Two coupled potential curves

(a) A particle on the line with two internal states has H = −d²/dx² + [[V₁, C], [C, V₂]] (ħ²/2m = 1), with V₁ = 4x² + 4x, V₂ = 9x² + 2 and C = x/2. Enclose its lowest energy E₀.
(b) As in (a), with C = x.
(c) As in (a), with C = 2x.

Bounds are rounded outwards (lower ones down, upper ones up). Gaps and percentages come from the rounded numbers as printed.

(a) Each channel obeys −d²/dx² ≥ W′ − W² with a W of its own. So with Uᵢ = Vᵢ + Wᵢ′ − Wᵢ², H ≥ E if U₁ > E and (U₁ − E)(U₂ − E) ≥ C² everywhere.

Take W₁ = 2x + 1 and W₂ = x, and E = 15/16. Then
  U₁ − E = 1/16
  U₂ − E = 8x² + 33/16
  (U₁ − E)(U₂ − E) − C² = x²/4 + 33/256
so E₀ ≥ 15/16 = 0.9375.

Upper bound. Put exp(−a(x − bᵢ)²/2) in channel i, with overlap exp(−a(b₁ − b₂)²/4). For a = 2, b₁ = −1/2 and b₂ = −1/2, the channels' energies are 1 + 1 − 1 = 1 and 1 + 9/4 + 17/4 = 15/2, and their coupling is −1/4. So E₀ ≤ 17/4 − √((13/4)² + 1/16) = 17/4 − √170/4 < 0.9904.

So 0.9375 ≤ E₀ ≤ 0.9904, a gap of 2.6% of the height above the lower adiabatic curve's minimum (2.00). Numerically (uncertified) E₀ ≈ 0.98903. On the same scale the lower bound misses it by 2.6%, and the upper by 0.069%.

(b) Take W₁ = 31x/16 + 1 and W₂ = 11x/8 + 1/2, and E = 17/20. Then
  U₁ − E = 63x²/256 + x/8 + 7/80 = (5/112)(x + 7/5)² + 361x²/1792
  U₂ − E = 455x²/64 − 11x/8 + 91/40
  (U₁ − E)(U₂ − E) − C² = 28665x⁴/16384 + 1127x³/2048 + 103x²/10240 + 21x/128 + 637/3200 = (x + 2/5)²[(28665/16384)(x − 142/585)² + 22807/74880] + (1/512)(x − 67/10)² + 11817/256000
so E₀ ≥ 17/20 = 0.85.

For a = 2, b₁ = −1/2 and b₂ = −1/2, the channels' energies are 1 + 1 − 1 = 1 and 1 + 9/4 + 17/4 = 15/2, and their coupling is −1/2. So E₀ ≤ 17/4 − √((13/4)² + 1/4) = 17/4 − √173/4 < 0.962.

So 0.850 ≤ E₀ ≤ 0.962, a gap of 5.6% of the height above the lower adiabatic curve's minimum (2.00). Numerically (uncertified) E₀ ≈ 0.9561. On the same scale the lower bound misses it by 5.3%, and the upper by 0.30%.

(c) Take W₁ = W₂ = 9x/5 + 19/20, and E = 9/16. Then
  U₁ − E = 19x²/25 + 29x/50 + 67/200 = (19/25)(x + 29/76)² + 341/1520
  U₂ − E = 144x²/25 − 171x/50 + 467/200
  (U₁ − E)(U₂ − E) − C² = 2736x⁴/625 + 927x³/1250 − 11397x²/5000 + 1043x/5000 + 31289/40000 = (x + 2/3)²[(2736/625)(x − 2123/3648)² + 52283/608000] + (x + 229/1200)² + 23353/480000
so E₀ ≥ 9/16 > 0.562.

For a = 2, b₁ = −1/2 and b₂ = −1/2, the channels' energies are 1 + 1 − 1 = 1 and 1 + 9/4 + 17/4 = 15/2, and their coupling is −1. So E₀ ≤ 17/4 − √((13/4)² + 1) = 17/4 − √185/4 < 0.850.

So 0.562 ≤ E₀ ≤ 0.850, a gap of 14% of the height above the lower adiabatic curve's minimum (2.02). Numerically (uncertified) E₀ ≈ 0.8232. On the same scale the lower bound misses it by 13%, and the upper by 1.3%.